# Turning a rounded numerical certificate into a proof: 3 electrons in 3 orbitals of the methyleneamidogen radical with its C–H3 and C–H4 bonds stretched to 2.30 Å

The methyleneamidogen radical (CH₂N, SMILES C=[N]), with its C–H3 and C–H4 bonds stretched from 1.10 to 2.30 Å. We keep 3 electrons in 3 atom-centred combinations of ROHF/6-31G* orbitals of the doublet, and freeze the other 12. They are 1 = sp(C), 2 = s(H3), 3 = s(H4).

H = Σ h_pq E_pq + ½ Σ (pq|rs) (E_pq E_rs − δ_qr E_ps), where E_pq = a†_p↑ a_q↑ + a†_p↓ a_q↓. It is defined by these rounded integrals, in millihartree, with h_pq = h_qp and (pq|rs) = (qp|rs) = (rs|pq). Any others are zero.
h11 = −1282, h22 = −902, h33 = −902, h12 = −65, h13 = −65, h23 = −11
(11|11) = 660, (11|22) = 257, (11|33) = 257, (22|22) = 587, (22|33) = 146, (33|33) = 587
(12|12) = 3, (13|13) = 3, (23|23) = 1
(11|12) = −7, (11|13) = −7, (11|23) = 1, (22|12) = −10, (22|13) = −1, (22|23) = 11, (33|12) = −1, (33|13) = −10, (33|23) = 11
(12|13) = 1

Proved bounds are rounded outwards, and the gaps between them come from the printed numbers. Means, estimates and other approximate numbers below are rounded one at a time, so a list of them can miss its exact total in the last digit, and one that shows as zero may just be small.

Let E be the lowest energy of 3 electrons with total spin 1/2. A numerical solver can find a sum of squares that nearly equals H − L, but its output is inexact, so it proves nothing as it stands. The aim is to repair it while giving up as little of L as possible. We keep very few digits here, so that the cost of each step shows.

## A trial state

H is small enough to diagonalize numerically, so we use the ground state and its energy to choose a short trial state, allowing up to nine configurations and 30 determinants in all. For an upper bound, mix these configurations, where |20↑⟩ means a†_1↑ a†_1↓ a†_3↑ acting on the vacuum, and so on:
φ1 = |↑↑↓⟩ + |↑↓↑⟩ − 2|↓↑↑⟩
φ2 = |2↑0⟩ − |20↑⟩
φ3 = |02↑⟩ − |0↑2⟩
φ4 = |↑20⟩ − |↑02⟩
The determinant |↑↑↓⟩ has the energy −1282 − 902 − 902 + 257 + 257 + 146 − 3 = −2429. By the Slater–Condon rules, the lower triangle of ⟨φi|H + 2429|φj⟩ is
φ1: 30
φ2: 438, 288
φ3: −456, −8, 1224
φ4: 6, 164, −134, 880
Take ψ = 20 φ1 − 20 φ2 + 7 φ3 + 4 φ4. Then ⟨ψ|H + 2429|ψ⟩ = −307368 and ⟨ψ|ψ⟩ = 3330, so E ≤ −2429 − 307368/3330 ≤ −2521.3.

## The solver's answer

Let e_pqrs = E_pq E_rs − δ_qr E_ps, n_p = E_pp and T_pq = E_pq + E_qp, with numbers in place of subscripts, as in e1123, let N count the electrons, and let S² be the square of their total spin. P_pp = a_p↓ a_p↑ and P_pq = a_q↓ a_p↑ + a_p↓ a_q↑ remove singlet pairs. R_pq = (√2 a_q↑ a_p↑, a_q↓ a_p↑ + a_q↑ a_p↓, √2 a_q↓ a_p↓) removes a triplet pair. Products of vectors are summed over their components. We give the solver a small penalty, refined over three runs, that favours using fewer operators. The solver says that H − L ≈ Σ G_XY X†Y + Z, with L = −2523.4, where
Z = (N − 3)(−826 + 245 n1 + 93 n2 + 93 n3 + 10 T12 + 10 T13 − 6 T23) + 30(S² − 0.75)
vanishes on the states in question. G should be positive semidefinite, which would make the first part a sum of squares. It has these blocks, shown by their lower triangles.

Block 1:
P11: 1
P22: 13, 319
P33: 13, 5, 319
P12: −2, −46, 7, 7
P13: −2, 7, −46, −2, 7
P23: 4, 22, 22, −5, −5, 26

Block 2:
P11†: 65
P22†: 4, 0
P33†: 4, 0, 0
P12†: 7, 0, 0, 1
P13†: 7, 0, 0, 1, 1
P23†: −1, 0, 0, 0, 0, 0

Block 3:
n1: 74
E12: −31, 23
E13: −31, 2, 23
E21: 9, −7, −1, 2
n2: −37, 37, −6, −10, 63
E23: 4, −7, 3, 2, −13, 3
E31: 9, −1, −7, 0, 1, −1, 2
E32: 4, 3, −7, −1, 8, −2, 2, 3
n3: −37, −6, 37, 1, −26, 8, −10, −13, 63

## What is wrong with it

First, the identity isn't exact. To find the error ε = H − L − Z − Σ G X†Y, put everything in normal order, using
P_pr†P_qs = e_pqrs + e_psrq, halved for each P with two equal indices
E_qp†E_rs = e_pqrs + δ_qr E_ps
The adjoints of P and R give the same two-electron terms, along with one-electron terms and constants from their commutators. An operator and its adjoint have the same mean in a real state, so we count them together. For example, here are a few coefficients in H, less those in Z and in each block that has them:
e1111: 330 − 222.5 − 0.5 − 32.5 − 74 = 0.5
e1222: −20 − 20 + 92 − 54 = −2
e1333: −20 − 20 + 92 − 54 = −2
e2222: 293.5 − 70.5 − 159.5 − 63 = 0.5
e2332: 1 + 30 − 26 − 6 = −1
Altogether,
ε = −1.1 + 0.5 E11 + 2 E12 + 2 E13 − 0.5 E22 + 4 E23 − 0.5 E33 + 0.5 e1111 − 2 e1222 + 2 e1232 − 2 e1233 − 2 e1322 + 2 e1323 − 2 e1333 + 0.5 e2222 + e2233 − e2332 + 0.5 e3333

Second, an optimal G has eigenvalues at zero, and rounding pushes some of them below it. The blocks' lowest eigenvalues, rounded down and checked exactly, are −0.52, −1 and −1.17.

## The crudest repair

The mean of each E is at most 2 in size, and that of each e at most 4. Adding up the sizes of the coefficients gives ε ≥ −1.1 − 2·9.5 − 4·15.5 = −82.1. A block whose lowest eigenvalue is −η is at least −η Σ X†X, and each X†X is at most its largest eigenvalue:
block 1: Σ X†X ≤ 1 + 1 + 1 + 2 + 2 + 2 = 9
block 2: Σ X†X ≤ 1 + 1 + 1 + 2 + 2 + 2 = 9
block 3: Σ X†X ≤ 4 + 2 + 2 + 2 + 4 + 2 + 2 + 2 + 4 = 24
So E ≥ −2523.4 − 82.1 − 9·0.52 − 9·1 − 24·1.17 = −2647.26.

## Using the number of pairs

That allows every term of ε to be as bad as the limits of 2 and 4 permit, all at once, although its mean in ψ is only about −0.6. A better way is to treat ε like a Hamiltonian. For a fixed number of particles it is a constant plus a sum over pairs, with its one-particle part shared among each particle's partners. So it is at least that constant, plus the number of singlet pairs times the lowest singlet eigenvalue of that two-particle matrix, and the same for triplets. Here the electrons form 1.5 singlet and 1.5 triplet pairs, and the 3 holes 1.5 and 1.5. With the eigenvalues rounded down,
by electrons, ε ≥ −1.1 − 1.5·2.5 − 1.5·1.19 = −6.635
by holes, ε ≥ 6.9 − 1.5·5.71 − 1.5·3.5 = −6.915

The same method applies to the sum of the terms −η Σ X†X, whose mean in ψ is about −14.7. By electrons, it is at least −9 − 1.5·5.89 + 1.5·1.83 = −15.09. By holes, it is at least −18.72 − 1.5·2.65 + 1.5·5.07 = −15.09. So E ≥ −2523.4 − 6.635 − 15.09 = −2545.125.

## Letting the pair blocks absorb the errors

An error only matters in the directions where G is nearly zero. Elsewhere G can absorb it for nothing. The blocks of P and R are themselves a two-particle matrix for electrons, and those of their adjoints are one for holes. So add ε, and the terms −η Σ X†X of all the other blocks, to one of these before taking its lowest eigenvalues.
With block 1, by electrons, the sum is at least −10.1 − 1.5·6.58 + 1.5·0.64 = −19.01.
With block 2, by holes, the sum is at least −11.82 − 1.5·5.66 + 1.5·1.57 = −17.955.
So E ≥ −2523.4 − 17.955 = −2541.355.
We try the remaining repairs only by holes.

## Raising only the cheap diagonal entries

Adding η to every diagonal entry of a block costs η times the mean of Σ X†X. It may be cheaper to raise only the entries that its negative directions need, and among those to prefer an X†X with a small mean in ψ.
In block 1 the means are about 0.24, 0.02, 0.02, 1.21, 1.21 and 0.03. Adding 1.1 for P11, 0.3 for P12 and 0.3 for P13 makes it positive.
In block 3 the means are about 1.69, 1.13, 1.13, 1.45, 0.93, 0.14, 1.45, 0.14 and 0.93. Adding 0.8 for n1, 1.4 for E12, 1.4 for E13, 0.7 for E21, 2.3 for E23, 0.7 for E31 and 2.3 for E32 makes it positive.
With these in place of the terms in η, the sum by holes is at least 1.4 − 1.5·11.47 − 1.5·2.1 = −18.955. So E ≥ −2523.4 − 18.955 = −2542.355.

## Writing out the squares instead

Another way to make a block positive is to write it as explicit squares. Complete the square on its largest diagonal entry, round the coefficients, and repeat until only rounding errors are left. Squares are positive however they are rounded, and what is left of the block joins ε.
block 1: 319|P22 + 0.04 P11 + 0.02 P33 − 0.14 P12 + 0.02 P13 + 0.07 P23|² + 319|P33 + 0.04 P11 + 0.02 P12 − 0.14 P13 + 0.07 P23|² + 22.9|P23 + 0.1 P11 − 0.1 P12 − 0.1 P13|²
block 3: 74|n1 − 0.42 E12 − 0.42 E13 + 0.12 E21 − 0.5 n2 + 0.05 E23 + 0.12 E31 + 0.05 E32 − 0.5 n3|² + 44.5|n2 + 0.48 E12 − 0.48 E13 − 0.12 E21 − 0.25 E23 + 0.12 E31 + 0.22 E32 − n3|²
With no terms in η, the sum by holes is then at least 8.0342 − 1.5·6.98 − 1.5·5.99 = −11.4208. So E ≥ −2523.4 − 11.4208 = −2534.8208.

## What each repair costs

| repair | loss from L, in millihartree |
| --- | --- |
| adding up the sizes | 124 |
| counting pairs | 21.7 |
| absorbing the errors | 18.0 |
| raising only the cheap entries | 19.0 |
| writing out the squares | 11.4 |

## Result

So, rounding outwards, −2534.9 ≤ E ≤ −2521.3 is proved for this Hamiltonian. The window is 13.6 millihartree wide. Diagonalizing in floating point gives E ≈ −2521.4, which isn't part of the proof.

# The same method for the π electrons of the molecule BC(=O)S

The molecule CH₃BOS (SMILES BC(=O)S). Bond lengths in Å: C–O 1.18. We keep 4 electrons in 3 localized RHF/6-31G orbitals, and freeze the other 34. Filled in the mean field: 1 = π(C–O), 2 = p(S). Empty: 3 = π*(C–O).

H = Σ h_pq E_pq + ½ Σ (pq|rs) (E_pq E_rs − δ_qr E_ps), where E_pq = a†_p↑ a_q↑ + a†_p↓ a_q↓. It is defined by these rounded integrals, in millihartree, with h_pq = h_qp and (pq|rs) = (qp|rs) = (rs|pq). Any others are zero.
h11 = −1587, h22 = −1295, h33 = −1166, h12 = −29, h13 = 39, h23 = −36
(11|11) = 588, (11|22) = 212, (11|33) = 529, (22|22) = 457, (22|33) = 244, (33|33) = 561
(12|12) = 4, (13|13) = 161, (23|23) = 16
(11|12) = −12, (11|13) = −97, (11|23) = 49, (22|12) = 2, (22|13) = 29, (22|23) = −38, (33|12) = 3, (33|13) = 8, (33|23) = 49
(12|13) = 24, (12|23) = 1, (13|23) = −2

Let E be the lowest energy of 4 electrons with total spin 0.

## A trial state

H is small enough to diagonalize numerically, so we use the ground state and its energy to choose a short trial state, allowing up to nine configurations and 30 determinants in all. For an upper bound, mix these configurations, where |↑2↓⟩ means a†_1↑ a†_2↑ a†_2↓ a†_3↓ acting on the vacuum, and so on:
φ1 = |220⟩
φ2 = |022⟩
φ3 = |↑2↓⟩ − |↓2↑⟩
The determinant |220⟩ has the energy −2·1587 − 2·1295 + 588 + 457 + 4·212 − 2·4 = −3879. By the Slater–Condon rules, the lower triangle of ⟨φi|H + 3879|φj⟩ is
φ1: 0
φ2: 161, 919
φ3: −2, 208, 1150
Take ψ = 50 φ1 − 9 φ2 + 2 φ3. Then ⟨ψ|H + 3879|ψ⟩ = −73749 and ⟨ψ|ψ⟩ = 2589, so E ≤ −3879 − 73749/2589 ≤ −3907.4.

## The solver's answer

S_pq = ½ a_p† σ a_q, with σ the Pauli matrices, is a spin vector. The solver says that H − L ≈ Σ G_XY X†Y + Z, with L = −3907.9, where
Z = (N − 4)(−822 + 360 n1 − 32 n2 + 331 n3 + 15 T12 − 20 T13 + 36 T23) + 56 S²
vanishes on the states in question. G should be positive semidefinite, which would make the first part a sum of squares. It has these blocks, shown by their lower triangles.

Block 1:
P11†: 1
P22†: 25, 603
P33†: 1, 13, 0
P12†: −1, −17, 0, 0
P23†: −3, −69, −1, 2, 8

Block 2:
n1: 2
E12: 0, 0
E13: −19, 1, 265
E21: −4, −4, 77, 101
n2: −1, 0, 10, 1, 1
E23: 3, 1, 4, −20, −3, 81
E31: −3, 0, 46, 13, 2, 0, 8
E32: 0, 0, −2, −1, 0, 1, 0, 0
n3: 0, 0, −4, −3, 0, 4, −1, 0, 0

Block 3:
S11: 35
S12: 0, 1
S13: 88, 1, 276
S21: 29, 9, 67, 176
S22: −2, 0, −3, −3, 0
S23: −14, −3, 16, −70, 3, 69
S31: −14, 0, −45, −13, 1, −2, 7
S32: 1, 0, 1, 2, 0, −1, 0, 0
S33: −14, 1, −52, 3, 0, −14, 8, 0, 12

## What is wrong with it

First, the identity isn't exact. To find the error ε = H − L − Z − Σ G X†Y, put everything in normal order, using
P_pr†P_qs = e_pqrs + e_psrq, halved for each P with two equal indices
E_qp†E_rs = e_pqrs + δ_qr E_ps
S_qp†S_rs = ¾ δ_qr E_ps − ¼ e_pqrs − ½ e_psrq
For example, here are a few coefficients in H, less those in Z and in each block that has them:
e1111: 294 − 318 − 0.5 − 2 + 26.25 = −0.25
e1112: −24 − 30 + 2 + 8 + 43.5 = −0.5
e1222: 4 − 30 + 34 − 2 − 4.5 = 1.5
e2332: 16 + 56 − 8 − 81 + 17.25 = 0.25
e2333: 98 − 72 + 2 − 8 − 21 = −1
Altogether,
ε = −0.1 − 0.5 E11 − 1.5 E12 + 3 E13 − 1.75 E22 + 2 E23 + 1.25 E33 − 0.25 e1111 − 0.5 e1112 + e1113 + 1.5 e1122 + 1.5 e1123 + 0.5 e1133 + 0.5 e1212 + 0.5 e1213 + 1.25 e1221 + 1.5 e1222 + e1223 + e1231 + 0.5 e1232 + 0.5 e1313 − e1322 − 1.5 e1323 + 0.75 e1331 + 0.5 e2223 − 0.5 e2233 − 0.5 e2323 + 0.25 e2332 − e2333 + 0.5 e3333

Second, an optimal G has eigenvalues at zero, and rounding pushes some of them below it. The blocks' lowest eigenvalues, rounded down and checked exactly, are −1.13, −0.63 and −0.97.

## The crudest repair

Adding up the sizes of the coefficients gives ε ≥ −0.1 − 2·10 − 4·18.5 = −94.1. A block whose lowest eigenvalue is −η is at least −η Σ X†X, and each X†X is at most its largest eigenvalue:
block 1: Σ X†X ≤ 1 + 1 + 1 + 2 + 2 = 7
block 2: Σ X†X ≤ 4 + 2 + 2 + 2 + 4 + 2 + 2 + 2 + 4 = 24
block 3: Σ X†X ≤ 0.75 + 1.5 + 1.5 + 1.5 + 0.75 + 1.5 + 1.5 + 1.5 + 0.75 = 11.25
So E ≥ −3907.9 − 94.1 − 7·1.13 − 24·0.63 − 11.25·0.97 = −4035.9425.

## Using the number of pairs

That allows every term of ε to be as bad as the limits of 2 and 4 permit, all at once, although its mean in ψ is only about −1.7. A better way is to treat ε like a Hamiltonian. Here the electrons form 3 singlet and 3 triplet pairs, and the 2 holes 1 and 0. With the eigenvalues rounded down,
by electrons, ε ≥ −0.1 − 3·2.24 − 3·1.46 = −11.2
by holes, ε ≥ −0.1 − 4.88 = −4.98

The same method applies to the sum of the terms −η Σ X†X, whose mean in ψ is about −11.6. By electrons, it is at least −7.91 − 3·2.9 + 3·0.53 = −15.02. By holes, it is at least −7.56 − 5.17 = −12.73. So E ≥ −3907.9 − 4.98 − 12.73 = −3925.61.

## Letting the pair blocks absorb the errors

The blocks of P and R are themselves a two-particle matrix for electrons, and those of their adjoints are one for holes. So add ε, and the terms −η Σ X†X of all the other blocks, to one of these before taking its lowest eigenvalues.
With block 1, by holes, the sum is at least −7.66 − 7.27 = −14.93.
So E ≥ −3907.9 − 14.93 = −3922.83.

## Raising only the cheap diagonal entries

In block 2 the means are about 3.87, 0.07, 0.07, 0.00, 4.00, 0.00, 1.94, 1.93 and 0.13. Adding 0.2 for n1, 1.4 for E12, 0.9 for E31, 0.7 for E32 and 1.3 for n3 makes it positive.
In block 3 the means are about 0.00, 0.05, 0.05, 0.00, 0.00, 0.00, 1.45, 1.45 and 0.00. Adding 1.6 for S11, 0.9 for S12, 1.6 for S22, 0.9 for S31, 0.3 for S32 and 1.2 for S33 makes it positive.
With these in place of the terms in η, the sum by holes is at least −6.1 − 6.33 = −12.43. So E ≥ −3907.9 − 12.43 = −3920.33.

## Writing out the squares instead

block 2: 265|E13 − 0.07 n1 + 0.29 E21 + 0.04 n2 + 0.02 E23 + 0.17 E31 − 0.01 E32 − 0.02 n3|² + 80.9|E23 + 0.04 n1 + 0.01 E12 − 0.27 E21 − 0.04 n2 − 0.01 E31 + 0.01 E32 + 0.05 n3|² + 72.8|E21 + 0.03 n1 − 0.05 E12 − 0.04 n2 − 0.01 n3|²
block 3: 276|S13 + 0.32 S11 + 0.24 S21 − 0.01 S22 + 0.06 S23 − 0.16 S31 − 0.19 S33|² + 160|S21 + 0.05 S11 + 0.06 S12 − 0.01 S22 − 0.46 S23 − 0.02 S31 + 0.01 S32 + 0.1 S33|² + 34.2|S23 − 0.46 S11 + 0.04 S12 + 0.07 S22 − 0.02 S31 − 0.01 S32 − 0.1 S33|²
With no terms in η, the sum by holes is then at least 0.32452 − 5.29 = −4.96548. So E ≥ −3907.9 − 4.96548 = −3912.86548.

## What each repair costs

| repair | loss from L, in millihartree |
| --- | --- |
| adding up the sizes | 128 |
| counting pairs | 17.7 |
| absorbing the errors | 14.9 |
| raising only the cheap entries | 12.4 |
| writing out the squares | 4.97 |

## Result

So, rounding outwards, −3912.9 ≤ E ≤ −3907.4 is proved for this Hamiltonian. The window is 5.5 millihartree wide. Diagonalizing in floating point gives E ≈ −3907.9, which isn't part of the proof.